The order of the levels of a one-electron model of Ni³⁺

In the continuum in three dimensions, H = −½∇² + V(r) in atomic units, with V(r) = −(4 + 24/(1 + 3(e^(1.4r) − 1)))/r. The parameters are round model values. A level's label starts with its number of radial nodes plus ℓ + 1. In what order do the bound levels come, as 25 spin-½ particles fill them, and how short a proof does each step have?

Bounds are rounded outwards (lower ones down, upper ones up), and each staircase's heights away from the curve that it bounds, sometimes with an extra margin. Gaps between levels come from the printed numbers.

At a fixed energy ε, w = √r times the radial function obeys w″ = Qw in the variable ln r, with Q = (ℓ + ½)² + 2r²(V − ε). By Sturm's theorem its zeros count the sector's levels below ε, and raising Q can only remove zeros. So a staircase above Q can prove that one level is below ε, and a staircase below Q that the next is above. The table lists consecutive levels from a validated integration, with the running number of states. It then gives the gap to the next level, between the middles of their intervals and relative to the lower one's binding energy, a separating ε, and the fewest steps found for the two staircases, with at most 60 each and round radii.

level | E between | states | gap | ε | steps
1s | −306.7 and −306.6 | 2 | 87% | −120 | 5 + 4
2s | −40.25 and −40.24 | 4 | 10% | – | none found
2p | −36.15 and −36.14 | 10 | 79% | −22 | 7 + 6
3s | −7.471 and −7.470 | 12 | 18% | – | none found
3p | −6.096 and −6.095 | 18 | 40% | −4.4 | 15 + 10
3d | −3.655 and −3.654 | 28 | 48% | −2.8 | 11 + 17
4s | −1.905 and −1.904 | 30 | 20% | −1.7 | 59 + 40
4p | −1.532 and −1.531 | 36 | 37% | −1.1 | 12 + 16
4d | −0.9703 and −0.9702 | 46 | – | – | –
In this model the 25 particles leave three places free in 3d.

Two of these pairs of staircases are written out below. On a step of height ±k², let a be k times its length in ln r. Then y = w′/w becomes k(y + k tanh a)/(k + y tanh a) for +k², and k(y − k tan a)/(k + y tan a) for −k². A finite first step starts w at y = k, and the last step adds a zero if it's entered with y < −k. A wall is an infinitely high step, which starts w at zero or ends the count. Each row gives the radius where a step ends, its height (proved in interval arithmetic), a, the new y and the zeros so far. The proof itself uses unrounded a and y.

For 3p < −4.4, Q = 2.25 − 8r + 8.8r² − 48r/(3e^(1.4r) − 2), and a staircase above Q must give at least two zeros:
r | height | a | y | zeros
0.031 | 2.26 | – | 1.503 | 0
0.053 | 0.7 | 0.4487 | 1.057 | 0
0.072 | −0.21 | 0.1404 | 0.7480 | 0
0.092 | −0.9 | 0.2325 | 0.4410 | 0
0.115 | −1.53 | 0.2760 | 0.08233 | 0
0.14 | −2.17 | 0.2898 | −0.3510 | 0
0.175 | −2.77 | 0.3714 | −1.089 | 0
0.34 | −3.46 | 1.235 | 9.461 | 1
0.6 | −5.2 | 1.295 | 0.08917 | 1
0.73 | −4.43 | 0.4128 | −0.8174 | 1
0.87 | −3.17 | 0.3124 | −1.635 | 1
1.05 | −1 | 0.1881 | −2.649 | 1
1.3 | 2.95 | 0.3668 | −4.465 | 1
1.85 | 15.24 | 1.377 | 150.0 | 2
∞ | wall | – | – | 2

For 3d > −4.4, Q = 6.25 − 8r + 8.8r² − 48r/(3e^(1.4r) − 2), and a staircase below Q must give no zeros:
r | height | a | y | zeros
0.115 | 1.82 | – | 1.349 | 0
0.165 | 0.71 | 0.3042 | 1.085 | 0
0.215 | −0.09 | 0.07941 | 0.8240 | 0
0.27 | −0.72 | 0.1933 | 0.5529 | 0
0.33 | −1.17 | 0.2171 | 0.2825 | 0
0.67 | −1.52 | 0.8731 | −0.9331 | 0
0.83 | −0.84 | 0.1963 | −1.398 | 0
1.05 | 0.42 | 0.1524 | −1.930 | 0
1.45 | 2.98 | 0.5572 | −2.434 | 0
∞ | 9.81 | – | k ≈ 3.132 | 0

For 3d < −2.8, Q = 6.25 − 8r + 5.6r² − 48r/(3e^(1.4r) − 2), and a staircase above Q must give at least one zero:
r | height | a | y | zeros
0.115 | 6.26 | – | 2.502 | 0
0.19 | 1.79 | 0.6718 | 1.568 | 0
0.26 | 0.17 | 0.1293 | 1.088 | 0
0.33 | −0.83 | 0.2172 | 0.7023 | 0
0.42 | −1.51 | 0.2963 | 0.2785 | 0
0.76 | −2.04 | 0.8471 | −1.096 | 0
0.94 | −1.23 | 0.2357 | −1.786 | 0
1.15 | 0.22 | 0.09458 | −2.719 | 0
1.5 | 3.65 | 0.5076 | −5.463 | 0
2.55 | 21.1 | 2.437 | 5.483 | 1
∞ | wall | – | – | 1

For 4s > −2.8, Q = 0.25 − 8r + 5.6r² − 48r/(3e^(1.4r) − 2), and a staircase below Q must give at most three zeros:
r | height | a | y | zeros
0.00195 | 0.14 | – | 0.3742 | 0
0.0043 | 0.01 | 0.07908 | 0.2950 | 0
0.0075 | −0.16 | 0.2225 | 0.1752 | 0
0.0115 | −0.37 | 0.2600 | 0.01245 | 0
0.016 | −0.6 | 0.2558 | −0.1893 | 0
0.022 | −0.89 | 0.3004 | −0.5135 | 0
0.031 | −1.31 | 0.3925 | −1.213 | 0
0.045 | −1.91 | 0.5150 | −3.963 | 0
0.105 | −3.95 | 1.684 | 0.7293 | 1
0.14 | −4.84 | 0.6329 | −0.7116 | 1
0.19 | −5.84 | 0.7380 | −3.973 | 1
1.05 | −8.36 | 4.943 | 1.218 | 3
1.3 | −6.54 | 0.5462 | −0.2611 | 3
1.6 | −4.47 | 0.4390 | −1.331 | 3
2 | −1.15 | 0.2393 | −2.285 | 3
2.8 | 4.62 | 0.7232 | −2.789 | 3
∞ | 20.85 | – | k ≈ 4.566 | 3